Ground-state energy of a 3:1:1 mixture of point ions with Z = 1, 6 and 8 in 3 dimensions

Classical point ions of the species P, Q and R, with charges Z = 1, 6 and 8, fill space in the proportions 3:1:1. The pair energy is Z_i Z_j/r. A rigid background of charge density −1 neutralizes them, so a formula unit takes the volume 17. Bound E₀, the infimum of the energy per formula unit P₃QR over all periodic arrangements, with any cell.

Bounds are rounded outwards (lower ones down, upper ones up). Gaps and other differences come from the printed bounds.

Spread each charge over a ball of radius a. That can only lower the repulsions, and the smeared system's field energy is nonnegative. Undoing the self-energy and the change in the background's attraction leaves −3Z²/(5a) − 2πZa²/5 per particle (Onsager, Lieb and Narnhofer). With one radius for all, the best volume is ΣZ²/ΣZ = 103/17, so a = 1.131 and E₀ ≥ −81.97 (bounds use the unrounded a). It's better to let each cover just the background that it neutralizes, which gives −0.9Z²/a:
species | a | bound per particle | number
P | 0.62035 | −1.45080 | 3
Q | 1.1273 | −28.74248 | 1
R | 1.2407 | −46.42537 | 1
The sum is E₀ ≥ −79.521.

Neutral crystals can coexist as thick slabs, and their energies add. The table gives Ewald energies per particle. It has the pure crystals and the best compounds tried (overall or for this composition), whose free parameters are tuned within a range.
formula | structure type | if unmixed | change | value, at most
P | bcc | – | – | −1.44423
Q | bcc | – | – | −28.61246
R | bcc | – | – | −46.21538
PQ | rock salt | −15.02835 | −0.015 | −15.04292
PR | rock salt | −23.82981 | −0.054 | −23.88391
PR | NiAs (c/a = 1.63) | −23.82981 | −0.052 | −23.88212
P₂Q | AlB₂ (c/a = 1.01) | −10.50031 | −0.032 | −10.53260
P₂R | AlB₂ (c/a = 0.98) | −16.36795 | −0.040 | −16.40793
P₃QR | cubic perovskite | −15.83211 | 0.11 | −15.71734
P₆R | CaB₆ | −7.84011 | −0.0090 | −7.84908
P₁₃Q | NaZn₁₃ | −3.38482 | −0.0055 | −3.39034
The lowest combination with the right composition is PR + P₂Q, with E ≤ −79.3656. Here PR is Fm-3m with a = 3.302, P at (0, 0, 0), R at (1/2, 1/2, 1/2). Here P₂Q is P6/mmm with a = 2.093 and c/a = 1.008, Q at (0, 0, 0), P at (1/3, 2/3, 1/2). This state is 0.1554 above the better smearing bound. Overlaps account (from unrounded values) for under 0.1% (P–P), 4.4% (P–Q), 10.4% (P–R), 3.0% (Q–Q) and 3.7% (R–R), and field energy for the rest.

More generally, replace each pair energy by a smooth h_ij(r) that is no larger. If the matrix of Fourier transforms ĥ_ij(k) is positive semidefinite, the sum of h over all pairs and self-pairs is a sum of squares over k, so keeping k = 0 alone gives E₀ ≥ [Σ n_i n_j ∫(h_ij − v_ij)/17 − Σ n_i h_ii(0)]/2, where n = 3, 1, 1 and v_ij is the true pair energy. A semidefinite program takes h_ij as a Gaussian-smoothed pair energy plus a polynomial in r² times a Gaussian, and interval arithmetic verifies it. Its dual is the relaxed optimum, a set of neighbour shells (uncertified, and counted only above 0.02 neighbours) that no crystal need have. The uniform balls aren't among these functions, which is why a low degree can do worse. The table has the nearest shell of the pairs with R. Gaps are relative to the size of the upper bound.
method | R around P | R around Q | R around R | lower bound | gap | seconds (per Gaussian width)
one radius | – | – | – | −81.97 | 3.3% | –
own radii | – | – | – | −79.521 | 0.20% | –
degree 3 | 1.95 at 1.78 | 1.38 at 2.28 | 13.9 at 2.38 | −79.843 | 0.60% | 0.4
degree 7 | 3 at 1.73 | 0.065 at 2.21 | 10.7 at 2.32 | −79.466 | 0.13% | 0.7
degree 15 | 3.41 at 1.72 | 5.78 at 2.21 | 4.82 at 2.32 | −79.4263 | 0.076% | 1.4
degree 25 | 3.42 at 1.72 | 5.74 at 2.21 | 4.83 at 2.32 | −79.4255 | 0.075% | 2.6
So −79.4255 ≤ E₀ ≤ −79.3656. For comparison, PR has 12 P around P at 2.33, 6 R around P at 1.65 and 12 R around R at 2.33; P₂Q has 3 P around P at 1.21, 6 Q around P at 1.60 and 8 Q around Q at 2.09–2.11.

Do the species mix? For one species with Z = 1 at density 1, the same method proves an energy ε of at least −1.4481065 per particle. By scaling, a fully separated state, whatever its crystals, has E ≥ Σ n Z^(5/3) ε ≥ −79.3730, and the pure crystals above give E ≤ −79.1605. No trial state here is below −79.3730, so the bounds only show that mixing saves at most 0.265 per formula unit.